A two-dimensional donor with Rashba coupling

In effective atomic units, H = ½p² + 0.25(σ_xp_y − σ_yp_x) − 1/r, with Pauli matrices σ. Enclose E, the lowest level with J_z = L_z + σ_z/2 = 1/2, in the 2D continuum.

Bounds are rounded outwards (lower ones down, upper ones up), and each ε up to which W ≥ 0 is proved is rounded down. Gaps and percentages come from the printed numbers.

Without the attraction, H₀ has the lowest band ½p² − √((0.25p_y)² + (0.25p_x)²). Its minimum is at |p| = 0.25, where the energy is E₀ = −0.25²/2 = −0.03125.

Absorbing the coupling into a matrix gauge field costs at most (0.0625 + 0.0625)/2, so the diamagnetic inequality gives E ≥ −2 − 0.0625 = −2.0625. Giving 0.44p² to the attraction puts its lowest level in this sector, n = 1/2, at −2/0.88. Then the band of H₀ − 0.44p² starts at −0.25²/0.24 = −25/96. Together, E ≥ −2.534. From above, the trial function e^(−λr) with n, m, spin = 1/2, 0, ↑ has ⟨H⟩ = 0.5λ² − 2λ, and λ = 2 gives E ≤ −2.

To prove E ≥ ε, show that H − ε has no negative eigenvalue. For a share t of the kinetic energy, write H − ε = [t(p² + λ²)/2 − 1/r] + W. The bracket is diagonal in the Sturmians, which are Coulomb functions with the common exponent λ and ⟨1/r⟩ = 1. Its entries are tλn − 1, with n = radial nodes + |m| + ½, so only the first few are negative. If W ≥ 0, then W ≥ WP(PWP)⁻¹PW for any projector P (Aronszajn), and with P on a few Sturmians that leaves a finite matrix. For one function φ, with w = ⟨s, Wφ⟩ on each Sturmian s, the determinant changes sign, so that one negative eigenvalue is lifted, if ⟨φ, Wφ⟩ + Σw²/(tλn − 1) < 0. Sturmians left out of a table have w = 0.

Take t = 0.89, λ = 2 and ε = −2.067. Then the band of H₀ − 0.445p² starts at −0.25²/0.22 = −25/88. That is at least ε + tλ²/2 = −0.287, so W ≥ 0. For the single Sturmian φ with n, m, spin = 1/2, 0, ↑,
  Wφ = [0.11/r + 0.067 + 0.25(σ_xp_y − σ_yp_x)]φ.
The table has each operator's element between s and φ at λ = 1. By scaling, w is their sum with the weights 0.067/2 = 0.0335 and 0.25, plus 0.11 for s = φ.
s (n, m, spin) | overlap | σ_xp_y − σ_yp_x | w | tλn − 1 | w²/(tλn − 1)
1/2, 0, ↑ | 1/2 | 0 | 0.12675 | −0.11 | −0.14605
3/2, 0, ↑ | −1/2 | 0 | −0.016750 | 1.67 | 1.68e-4
3/2, 1, ↓ | 0 | √2/2 | 0.17678 | 1.67 | 0.018713
The last column and ⟨φ, Wφ⟩ = 0.12675 add up to −4.2e-4 < 0. That lifts the bracket's only negative entry, so E ≥ −2.067.

Now P takes all Sturmians with n ≤ N. The upper bound is Rayleigh–Ritz's in the same shells, with its own λ, and both are checked in interval arithmetic.
N | functions | λ | t | lower | upper | gap/binding | seconds, given λ
1/2 | 1 | 2 | 0.89 | −2.0657 | −2.000 | 0.032 | 0.008
3/2 | 3 | 2 | 0.889 | −2.061820 | −2.06155 | 1.3e-4 | 0.009
5/2 | 5 | 2 | 0.889 | −2.0617968 | −2.0617948 | 9.8e-7 | 0.009
The binding energy obeys 2.0305448 ≤ E₀ − E ≤ 2.0305468, and relative gaps use its lower end. The earlier lower bounds fall short of the best upper one by 0.035% (diamagnetic inequality), 23% (shared kinetic energy) and 0.26% (one-function projection).

Perturbation theory from −2 adds −0.0625 (|m| = 1) at second order. Its total, −2.062500, is below the best lower bound by 0.035% of the binding energy.

At N = 3/2 and λ = 2, a small t leaves more Sturmians with tλn < 1, and a large t makes W ≥ 0 fail sooner:
t | 1/(tλ) | W ≥ 0 is proved up to ε = | lower
0.09 | 5.56 | −0.215 | none found
0.2 | 2.50 | −0.440 | none found
0.5 | 1.00 | −1.063 | −2.06221
0.889 | 0.562 | −2.060 | −2.061820
0.94 | 0.532 | −2.401 | −2.401

The best Ritz function's moments (uncertified), with the first trial's in brackets, are ⟨1/r⟩ ≈ 4.00 (4.00), ⟨r⟩ ≈ 0.500 (0.500), ⟨σ_xp_y − σ_yp_x⟩ ≈ −0.489 (0) and ⟨σ_z⟩ ≈ 0.956 (1.00). The weights of abs(m) = 0 and 1 are 0.9779 and 0.0221.

Varying a factor on the coupling:
factor | E₀ | binding at least | at most
0.3 | −0.002813 | 2.0028 | 2.0029
0.7 | −0.01531 | 2.0151 | 2.0152
1 | −0.03125 | 2.0305 | 2.0306
1.4 | −0.06125 | 2.0586 | 2.0587

The sector's lowest level of H + g(σ_xp_y − σ_yp_x) is concave in g, and its slope is the mean ⟨σ_xp_y − σ_yp_x⟩. So the chords between lower bounds at ±g and E ≤ −2.0617948 enclose that mean.
g | lower at g | lower at −g | mean ≥ | ≤
0.07 | −2.1005586 | −2.0322074 | −0.56 | −0.42
0.007 | −2.0652654 | −2.0584199 | −0.496 | −0.482
0.0008 | −2.0621886 | −2.0614063 | −0.4923 | −0.4856